The one-dimensional soft-Coulomb model of [H–He–He–H]²⁺

Four electrons on a continuous line repel by w(r) = 1/√(r² + 2.25), in atomic units. Fixed nuclei of charges 1, 2, 2 and 1 at x = −6, −2, 2 and 6 attract each with v(x) = −1/√((x + 6)² + 2.25) − 2/√((x + 2)² + 2.25) − 2/√((x − 2)² + 2.25) − 1/√((x − 6)² + 2.25). E is the lowest triplet. Nuclear repulsion is not included.

Bounds, including those on v, orbital energies and Onsager's cost, are rounded outwards (lower ones down, upper ones up). Gaps and the percentage recovered come from the printed numbers.

Cutting the line at ±15 with Neumann conditions can only lower E, and v ≥ −0.428 outside. With one, two, three or four electrons out there, their repulsion dropped and the rest bounded as below, the energy is at least −4.755 − 0.428 = −5.183, −3.582 − 2 × 0.428 = −4.438, −1.977 − 3 × 0.428 = −3.261 or −4 × 0.428 = −1.712. So a lower bound for |x| < 15 holds on the whole line, up to −5.183.

At the nuclei, v(2) = −1/√66.25 − 2/√18.25 − 4/3 − 1/√18.25 = −2.158 and v(6) = −1/√146.25 − 2/√66.25 − 2/√18.25 − 2/3 = −1.463. Inside the cuts, orbitals 1 to 5 have energies of at least −1.977, −1.825, −1.522, −1.363, −1.217. Dropping w gives E ≥ −2 × 1.977 − 1.825 − 1.522 = −7.301.

Onsager: w is positive definite, so the four electrons with countercharges 0.6, 1.3, 1.3 and 0.6 at −6, −2, 2 and 6 have energy ≥ 0, self-terms included. In place of their repulsion, v becomes −0.4/√((x + 6)² + 2.25) − 0.7/√((x + 2)² + 2.25) − 0.7/√((x − 2)² + 2.25) − 0.4/√((x − 6)² + 2.25), at a cost of ½(4 + 0.6² + 1.3² + 1.3² + 0.6²)w(0) + 3.25w(4) + 1.56w(8) + 0.36w(12) ≤ 3.683. The new levels inside the cuts give E ≥ −2 × 0.686 − 0.577 − 0.454 − 3.683 = −6.086, recovering 68% of w's effect (about 1.78).

A preliminary trial state gives E ≤ −5.52. Bazley's inequality w ≥ P[P(w + c)⁻¹P]⁻¹P − c holds for any projection P and shift c > 0. If P keeps the orbital products with energy under the cutoff −5.52 + 6c, all others stay at or above −5.52, and a finite matrix gives the bound. Projected singly, the pairs in the orbitals (1,1,2,3), even or odd under exchange, would trade means for harmonic means:
pair | number | ⟨w⟩ | 1/⟨1/(w + 0.05)⟩ − 0.05
(1,1) even | 1 | 0.438 | 0.384
(1,2) odd | 1.5 | 0.392 − 0.113 ≈ 0.279 | 0.255
(1,2) even | 0.5 | 0.392 + 0.113 ≈ 0.505 | 0.464
(1,3) odd | 1.5 | 0.338 − 0.042 ≈ 0.296 | 0.263
(1,3) even | 0.5 | 0.338 + 0.042 ≈ 0.380 | 0.291
(2,3) odd | 1 | 0.332 − 0.056 ≈ 0.276 | 0.224
First order is about −7.301 + 0.438 + 1.5 × 0.279 + 0.5 × 0.505 + 1.5 × 0.296 + 0.5 × 0.380 + 0.276 ≈ −5.282. The cutoff −5.22 keeps 366 triplets and gives −5.526. The best trial state's main configurations in the first eight orbitals have these uncertified weights.
orbitals | energy | in that matrix's lowest state | in the best trial state
(1,1,2,3) | −2 × 1.977 − 1.825 − 1.522 = −7.301 | 0.4409 | 0.4379
(1,1,2,5) | −2 × 1.977 − 1.825 − 1.217 = −6.996 | 0.2827 | 0.2824
(1,1,3,4) | −2 × 1.977 − 1.522 − 1.363 = −6.839 | 0.1097 | 0.1110
(1,2,2,4) | −1.977 − 2 × 1.825 − 1.363 = −6.990 | 0.0487 | 0.0481
(1,1,4,5) | −2 × 1.977 − 1.363 − 1.217 = −6.534 | 0.0356 | 0.0364
(1,2,3,5) | −1.977 − 1.825 − 1.522 − 1.217 = −6.541 | 0.0188 | 0.0190
(1,2,3,3) | −1.977 − 1.825 − 2 × 1.522 = −6.846 | 0.0154 | 0.0153
all others | – | 0.0482 | 0.0499

Rayleigh–Ritz with walls at ±15 gives upper bounds, and gaps are relative to w's effect, 1.78.
c | cutoff | Neumann states | lower | upper | gap | time
0.05 | −5.22 | 366 | −5.5257 | −5.5232 | 0.14% | 0.13 s
0.2 | −4.32 | 1376 | −5.52420 | −5.52367 | 0.030% | 1.0 s
At the fixed cutoff −5.22, c = 0.0025 gives −5.5261, c = 0.025 gives −5.5259, c = 0.05 gives −5.5257 and c = 0.055 gives only the omitted states' −5.22 − 6 × 0.055 = −5.55. Altogether −5.52420 ≤ E ≤ −5.52367.

Moving the four nuclei gives:
spacings | nuclear repulsion | that plus E
3, 3, 3 | 8w(3) + 4w(6) + w(9) = 3.1415 | [−3.0470, −3.0458]
3.5, 3.5, 3.5 | 8w(3.5) + 4w(7) + w(10.5) = 2.7539 | [−3.0773, −3.0757]
4, 4, 4 | 8w(4) + 4w(8) + w(12) = 2.446784 | [−3.07742, −3.07688]
4.5, 4.5, 4.5 | 8w(4.5) + 4w(9) + w(13.5) = 2.1986 | [−3.0701, −3.0677]
5.5, 5.5, 5.5 | 8w(5.5) + 4w(11) + w(16.5) = 1.8240 | [−3.0533, −3.0505]
So along this path the total has a local minimum between (3, 3, 3) and (4.5, 4.5, 4.5).